Random isotopes in a harmonic chain: the zero-point energy

Atoms of mass 1 on the infinite chain have one displacement x each. A site has 2 neighbours. A bond costs ½K(x_i − x_j)², with K = 1, and each site has a tether ½x². Independently, with probability 1/5, each atom has its mass multiplied by 1/4.
Bound the quantum ground-state energy per atom, e, with ħ = 1.

Bounds and ranges, including those in percent, are rounded outwards (lower ends down, upper ends up). Gaps and other percentages come from the printed bounds.

Let ξ = 1 or 4 be the factor on an atom's inverse mass, so that ξ_k = ⟨ξᵏ⟩ = 1.6, 4, 13.6, 52, 205.6. With D the force-constant matrix in mass-weighted coordinates, e = ½ tr √D per atom. This is 0.838804 to 0.838805 if every ξ = 1, and 1.677609 to 1.677610 if every ξ = 4. It is jointly concave in the ξ's and, as a trace norm, jointly convex in their square roots. By Jensen's inequality, the uniform crystal with ξ = 1.6 gives e ≤ 1.0611, and that with ξ = 1.44 = ⟨√ξ⟩² gives e ≥ 1.0065. The latter is also the energy of two pure domains, up to rounding.

At most μ₀ = 1 mode per atom can have ω > 0. The moments μ_k = tr Dᵏ per atom are sums over closed walks on the atoms. Staying has the weight 3/m, and stepping along a bond −K/m. Using one atom j times brings a factor ξ_j:
μ₁ = 3ξ₁ = 4.8
μ₂ = 9ξ₂ + 2ξ₁² = 41.12
μ₃ = 27ξ₃ + 18ξ₁ξ₂ = 482.4
μ₄ = 81ξ₄ + 72ξ₁ξ₃ + 38ξ₂² + 4ξ₁²ξ₂ = 6427.68
μ₅ = 243ξ₅ + 270ξ₁ξ₄ + 300ξ₂ξ₃ + 30ξ₁²ξ₃ + 30ξ₁ξ₂² = 90557.28

Now 2e sums ω over the modes, and μ_k sums ω²ᵏ. By Hölder's inequality, e ≤ ½√(μ₀μ₁) ≤ 1.0955 and e ≥ ½√(μ₁³/μ₂) ≥ 0.8199. Polynomials that are nonnegative for ω ≥ 0 and have no odd power beyond ω, summed over the modes, do better:
(ω − 1.5)²(ω − 3.5)²(ω² + 10ω + 30.25) = ω⁶ − 34.25ω⁴ + 576.4375ω² − 1312.5ω + 833.765625 ≥ 0, so 2625e ≤ 833.765625μ₀ + 576.4375μ₁ − 34.25μ₂ + μ₃, or e ≤ 1.0190.
ω(ω − 2)²(ω − 4)²(11ω³ + 132ω² + 556ω + 864) = 11ω⁸ − 456ω⁶ + 6576ω⁴ − 47360ω² + 55296ω ≥ 0, so 110592e ≥ 47360μ₁ − 6576μ₂ + 456μ₃ − 11μ₄, or e ≥ 0.9602.

Such polynomials with n double roots need the moments up to μ_2n, and the best roots are Gauss nodes. The moments are exact, from an expansion in the fluctuations of ξ with the listed number of terms.
n | μ_2n/μ_(2n−1) | terms | e ≥ | e ≤ | gap/upper bound | seconds from n − 1 to n
2 | 13.3 | 66 | 0.967 | 1.018 | 5.0% | 0.003
3 | 14.6 | 182 | 0.9905 | 1.0110 | 2.0% | 0.003
4 | 15.2 | 458 | 1.0030 | 1.0086 | 0.56% | 0.004
5 | 15.8 | 1052 | 1.00621 | 1.00824 | 0.20% | 0.006
6 | 16.3 | 2352 | 1.00738 | 1.00814 | 0.075% | 0.009
8 | 17.0 | 10712 | 1.008002 | 1.008085 | 0.0082% | 0.04
10 | 17.4 | 45984 | 1.008070 | 1.008081 | 0.0011% | 0.2
In all, 1.008070 ≤ e ≤ 1.008081.

The random mixture lies 0.149% to 0.151% above two pure domains, so zero-point motion strictly favours demixing. At other probabilities, with n = 15:
probability | μ₁ | μ₂ | e ≥ | e ≤ | excess over domains
0.1 | 3.9 | 25.88 | 0.923534 | 0.923535 | 0.091% to 0.093%
0.25 | 5.25 | 48.875 | 1.050282 | 1.050283 | 0.169% to 0.170%
0.5 | 7.5 | 89 | 1.260594 | 1.260595 | 0.189% to 0.190%
0.75 | 9.75 | 131.375 | 1.469712 | 1.469713 | 0.122% to 0.123%
0.9 | 11.1 | 157.88 | 1.594599 | 1.594600 | 0.054% to 0.055%